Two charged anyons with statistics parameter 1/3 in a trap, between two solvable couplings

Two anyons in a plane gain the phase exp(iπα), α = 1/3, on exchange, and their wavefunction vanishes at contact. They have H = ½(p₁² + p₂² + r₁² + r₂²) + V in oscillator units, with V = 6/r at distance r. E is the lowest level with relative angular momentum α and an unexcited centre of mass.

Bounds are rounded outwards (lower ones down, upper ones up), and λ's fraction of the way between the solvable couplings is rounded down. Relative errors come from the printed numbers.

Write the state as f(r) times the free r^(1/3) exp(−r²/4). On f, H = 7/3 + K + V, and means ⟨…⟩ have the weight r^(5/3) exp(−r²/2). Here Krᵏ = k rᵏ − k(k + 2/3) rᵏ⁻². With V = λ/r and ε = E − 7/3, f = Σcₖrᵏ needs k(k + 2/3)cₖ = λcₖ₋₁ + (k − 2 − ε)cₖ₋₂, with c₀ = 1.

To end at degree 3 the series needs ε = 3, and then c₁ = (3/5)λ, c₂ = −9/16 + (9/80)λ², c₃ = −(141/880)λ + (9/880)λ³ and c₄ = 27/896 − (9/616)λ² + (27/49280)λ⁴. The largest zero of c₄, λ² = 40/3 + √(1105/9), λ ≈ 4.94104, gives the nodeless ground state f ≈ 1 + 2.965r + 2.184r² + 0.4420r³.

To end at degree 4 the series needs ε = 4, and then c₁ = (3/5)λ, c₂ = −3/4 + (9/80)λ², c₃ = −(51/220)λ + (9/880)λ³, c₄ = 9/112 − (603/24640)λ² + (27/49280)λ⁴ and c₅ = (5769/523600)λ − (513/418880)λ³ + (81/4188800)λ⁵. The largest zero of c₅, λ² = 95/3 + √433, λ ≈ 7.24399, gives likewise f ≈ 1 + 4.346r + 5.153r² + 2.208r³ + 0.3049r⁴.

ε(λ) is concave, being a minimum of linear functions, and λ = 6 lies at least 0.45982 of the way from 4.94104 to 7.24399, so ε ≥ 3 + 0.45982 ≥ 3.459. The two exact states, used as trial states, give the tangents 3 + 1.05896 × 0.46375 ≤ 3.492 and 4 − 1.24399 × 0.40917 ≤ 3.491, whose slopes are their means of 1/r. The chord can be rescaled. Give the first problem 0.55 of the relative kinetic energy and 0.502 of the trap, and the second the rest. They use 4.94104(0.55³ × 0.502)^¼ + 7.24399(0.45³ × 0.498)^¼ ≈ 5.9997 of λ, so ε ≥ (13/3)√(0.55 × 0.502) + (16/3)√(0.45 × 0.498) − 4/3 ≥ 3.4683.

At λ = 6 itself, take ε = 3.439, the best from a scan, and stop at degree 4, working with exact coefficients and rounding only for display:
f ≈ 1 + 3.6r + 3.4052r² + 1.0592r³ + 0.077940r⁴
(K + V − 3.439)f ≈ 0.002669r³ + 0.04372r⁴.
Both are positive, so Barta gives ε ≥ 3.439.
With 3.696 and degree 3:
f ≈ 1 + 3.6r + 3.357r² + 0.94876r³
(K + V − 3.696)f ≈ −0.0008902r² − 0.6603r³.
Their signs differ everywhere, so the mean energy is lower and ε ≤ 3.696.

⟨Krᵏ⟩ = 0 and ⟨r⟩ = μ = √2 Γ(11/6)/Γ(4/3) ≈ 1.489719 give ⟨r²⟩ = 8/3, ⟨r³⟩ = (11/3)μ, ⟨r⁴⟩ = 112/9, ⟨r⁵⟩ = (187/9)μ, ⟨r⁶⟩ = 2240/27, ⟨r⁷⟩ = (4301/27)μ and ⟨r⁸⟩ = 58240/81. So Barta's unrounded f has ⟨f²⟩ ≈ 872.37, mean 3.439 + 0.0365763 and variance 0.0003021. The series ends at degree 5 with one change of sign at λ ≈ 5.398, where the second level is therefore at least 5, and it rises with λ, so Temple subtracts 0.0003021/(5 − 3.4755763).

Against the estimate ε ≈ 3.47540774 from 14 powers:
method | ε | relative error
chord | ≥ 3.459 | 0.47%
rescaled chord | ≥ 3.4683 | 0.20%
series of degree 4 | ≥ 3.439 | 1.0%
Temple | ≥ 3.475378 | 0.00086%
better tangent | ≤ 3.491 | 0.45%
series of degree 3 | ≤ 3.696 | 6.3%
mean of Barta's f | ≤ 3.47558 | 0.0050%
Hence 5.808711 ≤ E ≤ 5.80892.